Temple's inequality for two bosons and an impurity on a pentagon

The bonds ⟨ij⟩ are 1–2, 1–5, 2–3, 3–4, 4–5. Two bosons hop with amplitude −t and an impurity with −t′. Two bosons on one site have energy U, and each boson on the impurity's site adds V. Enclose the lowest eigenvalue E₀ for
  (a) t = 1; t′ = 4; U = 12; V = 3
  (b) t = 1; t′ = 2; U = 12; V = 6

Bounds on energies and overlaps are rounded outwards (lower ones down, upper ones up). Percentages come from the rounded numbers as printed.

(a) Let ψ depend on the particles' sites, in the order named. No off-diagonal element is positive, so by Perron–Frobenius some ground state is nonnegative and has every symmetry. Up to the site permutations (1 2 3 4 5) and (1 2)(3 5), and exchanging the bosons, the amplitudes (with their weights) are ψ₁ on [1,1,1] (5), ψ₂ on [1,1,2] (10), ψ₃ on [1,1,3] (10), ψ₄ on [1,2,1] (20), ψ₅ on [1,2,3] (20), ψ₆ on [1,2,4] (10), ψ₇ on [1,3,1] (20), ψ₈ on [1,3,2] (10), ψ₉ on [1,3,4] (20). The weight w counts the configurations that share an amplitude. H is symmetric for the squared norm Σ wψ², and ⟨H⟩ = Σ wψ(Hψ)/Σ wψ². On the amplitudes, H acts as
  (Hψ)₁ = 18ψ₁ − 8ψ₂ − 4ψ₄
  (Hψ)₂ = −4ψ₁ + 12ψ₂ − 4ψ₃ − 2ψ₄ − 2ψ₅
  (Hψ)₃ = −4ψ₂ + 8ψ₃ − 2ψ₅ − 2ψ₆
  (Hψ)₄ = −ψ₁ − ψ₂ − ψ₄ − 4ψ₅ − ψ₇ − ψ₈
  (Hψ)₅ = −ψ₂ − ψ₃ − 4ψ₄ − 4ψ₆ − ψ₇ − ψ₉
  (Hψ)₆ = −2ψ₃ − 8ψ₅ − 2ψ₉
  (Hψ)₇ = −ψ₄ − ψ₅ + 2ψ₇ − 4ψ₈ − 5ψ₉
  (Hψ)₈ = −2ψ₄ − 8ψ₇ − 2ψ₉
  (Hψ)₉ = −ψ₅ − ψ₆ − 5ψ₇ − ψ₈ − 4ψ₉

Delete row and column 9. What is left maps (2, 2, 2, 4, 5, 5, 2, 3) to (4, −10, −12, −33, −42, −44, −17, −24), so none of its levels is below the smallest entry-by-entry ratio of the second vector to the first (Barta). By interlacing, the second level of these equations is at least β = −44/5. Then ⟨(H − E₀)(H − β)⟩ ≥ 0 gives E₀ ≥ ⟨H⟩ − σ²/(β − ⟨H⟩), for a state of variance σ² with ⟨H⟩ < β (Temple), while E₀ ≤ ⟨H⟩.

ψ = (0, 1, 1, 2, 3, 3, 3, 4, 4) has Hψ = (−16, −2, −8, −22, −29, −34, −35, −36, −41), and
  ⟨ψ|ψ⟩ = 10 + 10 + 80 + 180 + 90 + 180 + 160 + 320 = 1030
  ⟨ψ|Hψ⟩ = −20 − 80 − 880 − 1740 − 1020 − 2100 − 1440 − 3280 = −10560
  ⟨Hψ|Hψ⟩ = 1280 + 40 + 640 + 9680 + 16820 + 11560 + 24500 + 12960 + 33620 = 111100
So ⟨H⟩ = −10560/1030 = −1056/103 ≤ −10.2524 and σ² = 111100/1030 − (10560/1030)² ≈ 2.7518. In terms of the three sums, Temple's bound is (β⟨ψ|Hψ⟩ − ⟨Hψ|Hψ⟩)/(β⟨ψ|ψ⟩ − ⟨ψ|Hψ⟩), so E₀ ≥ [−(44/5)·(−10560) − 111100]/[−(44/5)·1030 + 10560] = −413/34 ≥ −12.1471.

ψ = (2, 2, 3, 8, 11, 12, 12, 14, 15) has Hψ = (−12, −34, −30, −82, −112, −124, −126, −142, −157), and
  ⟨ψ|ψ⟩ = 20 + 40 + 90 + 1280 + 2420 + 1440 + 2880 + 1960 + 4500 = 14630
  ⟨ψ|Hψ⟩ = −120 − 680 − 900 − 13120 − 24640 − 14880 − 30240 − 19880 − 47100 = −151560
  ⟨Hψ|Hψ⟩ = 720 + 11560 + 9000 + 134480 + 250880 + 153760 + 317520 + 201640 + 492980 = 1572540
So ⟨H⟩ = −151560/14630 ≤ −10.3595 and σ² = 1572540/14630 − (151560/14630)² ≈ 0.1674. Then E₀ ≥ [−(44/5)·(−151560) − 1572540]/[−(44/5)·14630 + 151560] ≥ −10.4669. This state's squared overlap with the ground state is at least (β − ⟨H⟩)/(β − E₀) (Eckart), and so by the lower bound at least 0.935.

Hence −10.4669 ≤ E₀ ≤ −10.3595, a gap of 1.0% of the trial energy's depth below the best unsymmetrized configuration (at 0). Numerically (uncertified) E₀ ≈ −10.3670, so the lower bound has 93% of the slack.

(b) Now
  (Hψ)₁ = 24ψ₁ − 4ψ₂ − 4ψ₄
  (Hψ)₂ = −2ψ₁ + 12ψ₂ − 2ψ₃ − 2ψ₄ − 2ψ₅
  (Hψ)₃ = −2ψ₂ + 10ψ₃ − 2ψ₅ − 2ψ₆
  (Hψ)₄ = −ψ₁ − ψ₂ + 4ψ₄ − 2ψ₅ − ψ₇ − ψ₈
  (Hψ)₅ = −ψ₂ − ψ₃ − 2ψ₄ − 2ψ₆ − ψ₇ − ψ₉
  (Hψ)₆ = −2ψ₃ − 4ψ₅ − 2ψ₉
  (Hψ)₇ = −ψ₄ − ψ₅ + 5ψ₇ − 2ψ₈ − 3ψ₉
  (Hψ)₈ = −2ψ₄ − 4ψ₇ − 2ψ₉
  (Hψ)₉ = −ψ₅ − ψ₆ − 3ψ₇ − ψ₈ − 2ψ₉

Delete row and column 9. What is left maps (1, 1, 1, 2, 3, 3, 1, 2) to (12, −2, −4, −3, −13, −14, −4, −8), so β = −14/3.

ψ = (0, 1, 1, 1, 3, 4, 2, 3, 4) has Hψ = (−8, 2, −6, −8, −18, −22, −12, −18, −24), and
  ⟨ψ|ψ⟩ = 10 + 10 + 20 + 180 + 160 + 80 + 90 + 320 = 870
  ⟨ψ|Hψ⟩ = 20 − 60 − 160 − 1080 − 880 − 480 − 540 − 1920 = −5100
  ⟨Hψ|Hψ⟩ = 320 + 40 + 360 + 1280 + 6480 + 4840 + 2880 + 3240 + 11520 = 30960
So ⟨H⟩ = −5100/870 = −170/29 ≤ −5.8620 and σ² = 30960/870 − (5100/870)² ≈ 1.2224. Then E₀ ≥ [−(14/3)·(−5100) − 30960]/[−(14/3)·870 + 5100] = −179/26 ≥ −6.8847.

ψ = (1, 2, 3, 4, 10, 12, 7, 11, 14) has Hψ = (0, −12, −18, −25, −58, −74, −43, −64, −82), and
  ⟨ψ|ψ⟩ = 5 + 40 + 90 + 320 + 2000 + 1440 + 980 + 1210 + 3920 = 10005
  ⟨ψ|Hψ⟩ = −240 − 540 − 2000 − 11600 − 8880 − 6020 − 7040 − 22960 = −59280
  ⟨Hψ|Hψ⟩ = 1440 + 3240 + 12500 + 67280 + 54760 + 36980 + 40960 + 134480 = 351640
So ⟨H⟩ = −59280/10005 = −3952/667 ≤ −5.9250 and σ² = 351640/10005 − (59280/10005)² ≈ 0.0404. Then E₀ ≥ [−(14/3)·(−59280) − 351640]/[−(14/3)·10005 + 59280] = −7500/1259 ≥ −5.9572. This state's squared overlap with the ground state is at least 0.975.

Hence −5.9572 ≤ E₀ ≤ −5.9250, a gap of 0.54% of the trial energy's depth below the best unsymmetrized configuration (at 0). Numerically E₀ ≈ −5.9279, so the lower bound has 91% of the slack.